A donor beside a square quantum well

An electron between hard walls at z = 0 and 1 has H = ½p² − 1/r, with r measured from z = −0.25 on the axis, in effective atomic units. In the continuum, enclose E, the lowest level with L_z = −1, measured from ½π².

Bounds are rounded outwards (lower ones down, upper ones up), with the costs Δ rounded down, and θ and the lowest K up. Percentages come from the printed bounds, and the one after “at most” is rounded up.

With ρ the distance in the plane, 1/r ≤ 1/ρ gives the two-dimensional level n = 3/2, E ≥ −2/9.

Subband n is sin(nπz). The next six subbands, 2, 3, 4, 5, 6 and 7, cost 3, 8, 15, 24, 35 and 48 times ½π² more than the lowest, or at least Δ = 14.8, 39.4, 74, 118, 172 and 236. Hydrogen's level n = 2 gives ⟨1/r⟩ ≤ √(2⟨K⟩)/2 for the whole kinetic energy K. The ratio of that bound to K's excess over the threshold falls as K grows. So in the higher subbands it is greatest at their lowest K, about 19.8, where it's √39.6/29.6 ≤ θ = 0.22. So 0.78Δ is left after the attraction. Let V(ρ) be the elements of 1/r from the lowest subband, with V₁ the diagonal one. Keeping that subband alone, the planar well of depth V₁ bounds E from above. Completing a square with each higher subband's remaining cost gives the deeper well W = V₁ + ΣV²/(0.78Δ), which bounds it from below. The table shows three of the V. Its W sums five, unrounded, and charges the rest of the variance to the sixth Δ.
ρ | 1/ρ | V₁ | V to 2 | V to 3 | V to 4 | variance of 1/r | W | 0.88/ρ + 0.031
0.04 | 25.0 | 1.42 | 0.37 | 0.11 | 0.066 | 0.16 | 1.43 | 22.0
0.07 | 14.3 | 1.42 | 0.37 | 0.11 | 0.064 | 0.15 | 1.43 | 12.6
0.1 | 10.0 | 1.41 | 0.36 | 0.11 | 0.062 | 0.15 | 1.42 | 8.83
0.2 | 5.00 | 1.36 | 0.32 | 0.086 | 0.048 | 0.11 | 1.37 | 4.43
0.4 | 2.50 | 1.21 | 0.23 | 0.042 | 0.024 | 0.055 | 1.22 | 2.23
0.8 | 1.25 | 0.916 | 0.10 | 0.0046 | 0.0064 | 0.010 | 0.917 | 1.13
1 | 1.00 | 0.800 | 0.067 | 1.9e-4 | 0.0041 | 0.0045 | 0.801 | 0.911
3 | 0.333 | 0.323 | 0.0045 | −5.3e-4 | 3.3e-4 | 2.1e-5 | 0.323 | 0.324
5 | 0.200 | 0.198 | 0.0010 | −1.4e-4 | 8.1e-5 | 1.1e-6 | 0.198 | 0.207
9 | 0.111 | 0.111 | 1.8e-4 | −2.5e-5 | 1.4e-5 | 3.4e-8 | 0.111 | 0.129
The last column is proved to exceed W, so E ≥ −0.031 − 0.88²/(2·1.5²) ≥ −0.204. The mean squared separation along z is 1·(31/48 − 0.5/π²) ≈ 0.595, so far out V₁ ≈ 1/ρ − 0.298/ρ³.

Fine staircases put V₁'s level between −0.1863245 and −0.1862791, so E ≤ −0.1862791. All the V² add up to the variance of 1/r in the lowest subband, so W's sum can stop after a few terms, with the remainder charged to the next Δ:
terms | next Δ | lower | gap/binding | seconds
0 | 14.8 | −0.1863659 | 0.047% | 0.6
1 | 39.4 | −0.1863654 | 0.046% | 0.7
2 | 74 | −0.1863654 | 0.046% | 0.6
3 | 118 | −0.1863654 | 0.046% | 0.6
5 | 236 | −0.1863654 | 0.046% | 0.6
So one subband misses at most 0.047% of the binding energy, which is taken at the upper bound. The staircases' own error is 53% of the last gap.

The one-subband state has ⟨ρ⟩ ≈ 3.59 and ⟨V₁⟩ ≈ 0.333, and ⟨V²⟩/Δ is 4.5e-4/14.8 ≈ 3.0e-5 for 2, 5.2e-6/39.4 ≈ 1.3e-7 for 3, 2.8e-6/74 ≈ 3.8e-8 for 4, 1.9e-7/118 ≈ 1.6e-9 for 5 and 2.0e-7/172 ≈ 1.2e-9 for 6 (uncertified).

Moving the donor (at the centre only odd n couple):
its z | θ | lower | upper | gap/binding
0.5 | 0.12 | −0.2179680 | −0.2178868 | 0.037%
0.375 | 0.22 | −0.216442 | −0.216321 | 0.056%
0.25 | 0.22 | −0.212250 | −0.212091 | 0.075%
0.125 | 0.22 | −0.206364 | −0.206214 | 0.073%
0 | 0.22 | −0.199744 | −0.199619 | 0.063%
−0.25 | 0.22 | −0.1863654 | −0.1862791 | 0.046%